A sum of squares for a Heisenberg magnet on a graph of six sites and nine bonds

Site i has spin sᵢ and spin vector Sᵢ (ħ = 1). Enclose the lowest eigenvalue E₀ of
  (a) H = 2S₁·S₂ + S₂·S₃ + S₂·S₄ + S₂·S₅ + 2S₂·S₆ + S₃·S₆ + 2S₄·S₅ + S₄·S₆ + S₅·S₆, with all spins 1/2
  (b) H = 5S₁·S₂ + 2S₂·S₃ + 2S₂·S₄ + 2S₂·S₅ + 2S₂·S₆ + 2S₃·S₆ + S₄·S₅ + S₄·S₆ + S₅·S₆, with all spins 1/2

Bounds are rounded outwards (lower ones down, upper ones up). Percentages come from the rounded numbers as printed.

(a) The aim is to write the energy as a constant plus squares A†A, whose means cannot be negative. Write [i j] for 4Sᵢ·Sⱼ. For spins ½, [i j]² = 3 − 2[i j] and [i j][j k] + [j k][i j] = 2[i k]. H is unchanged by the site permutation (4 5). Average the ground state over the group that this generates, and write ≃ between operators that then have equal means. Let K = 4H ≃ 2[1 2] + [2 3] + 2[2 4] + 2[2 6] + [3 6] + 2[4 5] + 2[4 6], and take
  A₁ = 3 + [4 5] + [4 6] + [5 6]
    A₁² = 18 + 6[4 5] + 6[4 6] + 6[5 6] ≃ 18 + 6[4 5] + 12[4 6]
  A₂ = 3 + [2 4] + [2 5] + [4 5]
    A₂² = 18 + 6[2 4] + 6[2 5] + 6[4 5] ≃ 18 + 12[2 4] + 6[4 5]
  A₃ = 7 + 2[1 2] + [2 6]
    A₃² = 64 + 20[1 2] + 12[2 6] + 4[1 6]
  A₄ = 3 + [2 3] + [2 6] + [3 6]
    A₄² = 18 + 6[2 3] + 6[2 6] + 6[3 6]
Let W = 2A₁² + 2A₂² + A₃² + 2A₄², and compare it with the energy term by term:
operator | coefficient in W | in 12K
[1 2] | 20 | 24
[2 3] | 2·6 = 12 | 12
[2 4] | 2·12 = 24 | 24
[2 6] | 12 + 2·6 = 24 | 24
[3 6] | 2·6 = 12 | 12
[4 5] | 2·6 + 2·6 = 24 | 24
[4 6] | 2·12 = 24 | 24
[1 6] | 4 | 0
1 | 2·18 + 2·18 + 64 + 2·18 = 172 | 0
So 12K ≃ W − 172 + 4[1 2] − 4[1 6]. As ⟨W⟩ ≥ 0 and each bracket is −3 or 1, 4E₀ ≥ (−172 − 12 − 4)/12 = −47/3 ≥ −15.6667.

For an upper bound, take 3a + b, where a = (1,2)(3,6)(4,5), b = (1,3)(2,6)(4,5) are products of singlets (↑↓ − ↓↑)/√2. Between two of them, Sᵢ·Sⱼ is −3/4 or 3/4 times the overlap if their bonds link i to j in an odd or even number of steps, and otherwise 0. So
  ⟨a|H|a⟩ = (3/4)(−2 − 1 − 2) = −15/4
  ⟨a|b⟩ = 1/2, ⟨a|H|b⟩ = (3/8)(−2 + 1 − 2 − 1 − 2) = −9/4
  ⟨b|H|b⟩ = (3/4)(−2 − 2) = −3
and ⟨H⟩ = [9·(−15/4) + 6·(−9/4) − 3]/[9 + 6·(1/2) + 1] = −201/52 ≤ −3.8653.

Hence −3.9167 ≤ E₀ ≤ −3.8653, a gap of 1.3% of the trial energy's depth below the spectrum's mean (at 0). Numerically (uncertified) E₀ ≈ −3.8660, so the lower bound has 99% of the slack.

(b) Average as before. Let K = 4H ≃ 5[1 2] + 2[2 3] + 4[2 4] + 2[2 6] + 2[3 6] + [4 5] + 2[4 6], and take
  A₁ = 6 + 2[3 6] + [4 6] + [5 6]
    A₁² = 54 + 16[3 6] + 10[4 6] + 10[5 6] + 4[3 4] + 4[3 5] + 2[4 5] ≃ 54 + 16[3 6] + 20[4 6] + 8[3 4] + 2[4 5]
  A₂ = 3 + [1 2] − [1 3] − [1 4] − [1 5] − [1 6]
    A₂² = 24 + 4[1 2] − 8[1 3] − 8[1 4] − 8[1 5] − 8[1 6] − 2[2 3] − 2[2 4] − 2[2 5] − 2[2 6] + 2[3 4] + 2[3 5] + 2[3 6] + 2[4 5] + 2[4 6] + 2[5 6] ≃ 24 + 4[1 2] − 8[1 3] − 16[1 4] − 8[1 6] − 2[2 3] − 4[2 4] − 2[2 6] + 4[3 4] + 2[3 6] + 2[4 5] + 4[4 6]
  A₃ = 6 + 2[1 2] + [2 3] + [2 4] + [2 5] + [2 6]
    A₃² = 60 + 16[1 2] + 10[2 3] + 10[2 4] + 10[2 5] + 10[2 6] + 4[1 3] + 4[1 4] + 4[1 5] + 4[1 6] + 2[3 4] + 2[3 5] + 2[3 6] + 2[4 5] + 2[4 6] + 2[5 6] ≃ 60 + 16[1 2] + 10[2 3] + 20[2 4] + 10[2 6] + 4[1 3] + 8[1 4] + 4[1 6] + 4[3 4] + 2[3 6] + 2[4 5] + 4[4 6]
  A₄ = 3 − [3 4] − [3 5] + [3 6]
    A₄² = 18 − 8[3 4] − 8[3 5] + 4[3 6] + 2[4 5] − 2[4 6] − 2[5 6] ≃ 18 − 16[3 4] + 4[3 6] + 2[4 5] − 4[4 6]
Let W = A₁² + 2A₂² + 4A₃² + 2A₄²:
operator | in W | in 18K
[1 2] | 2·4 + 4·16 = 72 | 90
[2 3] | 2·(−2) + 4·10 = 36 | 36
[2 4] | 2·(−4) + 4·20 = 72 | 72
[2 6] | 2·(−2) + 4·10 = 36 | 36
[3 6] | 16 + 2·2 + 4·2 + 2·4 = 36 | 36
[4 5] | 2 + 2·2 + 4·2 + 2·2 = 18 | 18
[4 6] | 20 + 2·4 + 4·4 + 2·(−4) = 36 | 36
[3 4] | 8 + 2·4 + 4·4 + 2·(−16) = 0 | 0
[1 3] | 2·(−8) + 4·4 = 0 | 0
[1 4] | 2·(−16) + 4·8 = 0 | 0
[1 6] | 2·(−8) + 4·4 = 0 | 0
1 | 54 + 2·24 + 4·60 + 2·18 = 378 | 0
So 18K ≃ W − 378 + 18[1 2]. Thus 4E₀ ≥ (−378 − 54)/18 = −24.

For an upper bound, take the state with
  the singlets S₁·S₂ = S₃·S₆ = S₄·S₅ = −3/4
A bond between separate factors of the state gives ⟨Sᵢᶻ⟩⟨Sⱼᶻ⟩. This gives ⟨H⟩ = 5·(−3/4) + 2·(−3/4) − 3/4 = −6. The bounds meet, so E₀ = −6.